Sum-rule bounds on the Van Vleck susceptibility of LiCN

LiCN is linear, in the order Li–C–N along z. It has Li–C = 1.91 Å and C–N = 1.17 Å. Ĥ is the Coulomb Hamiltonian of 8 electrons (8 more are frozen) in 8 orbitals: 5σ² 6σ² 1π⁴ of Hartree–Fock (RHF) in aug-cc-pVDZ, and the 4 virtual combinations spanning their coupled response to a magnetic field along x. Its rounded integrals define a finite-basis problem, not the continuum one. Energies are in Eh, with totals counted from E(RHF) = −99.789 Eh. The Fock levels are 5σ −0.561 (53% on N), 6σ −0.443, 1π −0.396 (55% on N), v₁ 0.292 (55% on C), v₂ 0.806, v₃ 0.889 and v₄ 1.019. Percentages are uncertified weights of orbitals on atoms and, below, of vectors in excitations i → a of the RHF determinant (only the largest are listed).

ψ is the lowest of 480 ¹A₁ states (in C₂v). An excited state n, at ω above it, has strength s = |⟨n|L_x|ψ⟩|², with the electrons' angular momentum taken about the centre of nuclear charge. Bound ξ_xx = ½Σs/ω in atomic units, from the sums m_k = Σsωᵏ, which are expectation values in ψ, and a sharp floor under ω. Bounds are rounded outwards. Widths are taken from the printed bounds; other table entries, intermediate steps and diagnostics use unrounded values.

L_x takes ψ into 444 excited ¹B₂ states, as 35% 6σ → v₁, 25% 1π → v₃ and 17% 1π → v₄. The lowest (89% 6σ → v₁) has ω ≥ Δ = 0.353. Both ψ and Δ come from an untimed diagonalization, and are then verified. The sums are m₀ = 7.93408, m₁ = 6.65288, m₂ = 6.64019 and m₃ = 7.20975. Putting every ω at Δ gives Unsöld's ξ_xx ≤ ½m₀/Δ = 3.9670/0.353 ≈ 11.3. The mean is a₁ = m₁/m₀ = 0.83852, so by convexity ξ_xx ≥ 3.9670/0.83852 ≈ 4.73. With the variance b₁² = m₂/m₀ − a₁² ≈ 0.13380, the worst case is a 2×2 matrix with elements a₁, b₁ and a* that has one level at Δ. That needs a* = 0.353 + 0.13380/(0.83852 − 0.353) ≈ 0.6286, so ξ_xx ≤ 3.9670/(0.83852 − 0.13380/0.6286) ≈ 6.35. From m₃ the true element is a₂ ≈ 0.7080, and 3.9670/(0.83852 − 0.13380/0.7080) ≈ 6.10 is a lower bound again. In general the sums through m_2k fix k Lanczos steps, and ξ_xx = ½m₀/(a₁ − b₁²/(a₂ − b₂²/…)). As the derivatives of 1/ω alternate in sign, this is too low when cut off after a_k (Gauss), and too high when closed by the a* that puts a pole at Δ (Radau):
k | a_k | b_k | a* | ξ_xx ≥ | ≤ | width/middle
1 | 0.8385 | 0.3658 | 0.6286 | 4.73 | 6.35 | 29%
2 | 0.7080 | 0.3238 | 1.673 | 6.10 | 6.29 | 3.1%
3 | 1.966 | 0.6161 | 1.647 | 6.255 | 6.278 | 0.37%
4 | 2.179 | 0.8888 | 1.838 | 6.2718 | 6.2764 | 0.073%
5 | 2.364 | 0.7387 | 1.390 | 6.27518 | 6.27602 | 0.013%

The 5 steps take 1 ms. At k = 2, Gauss puts the rounded strengths 3.270 at 0.402 and 4.664 at 1.145, and Radau 2.767 at 0.353, 5.043 at 1.081 and 0.125 at 1.785. The uncertified spectrum's main lines are 2.75 at 0.354 (89% 6σ → v₁), 0.468 at 0.901 (81% 5σ 1π → v₁²) and 3.92 at 1.118 (65% 1π → v₄). Radau's pole at Δ gives 62% of its bound, and the real level 62% of ξ_xx. The upper side has 5.3% of the unrounded slack.

For comparison, coupled Hartree–Fock with all electrons and all of aug-cc-pVDZ gives ξ_xx = 8.83 (uncertified).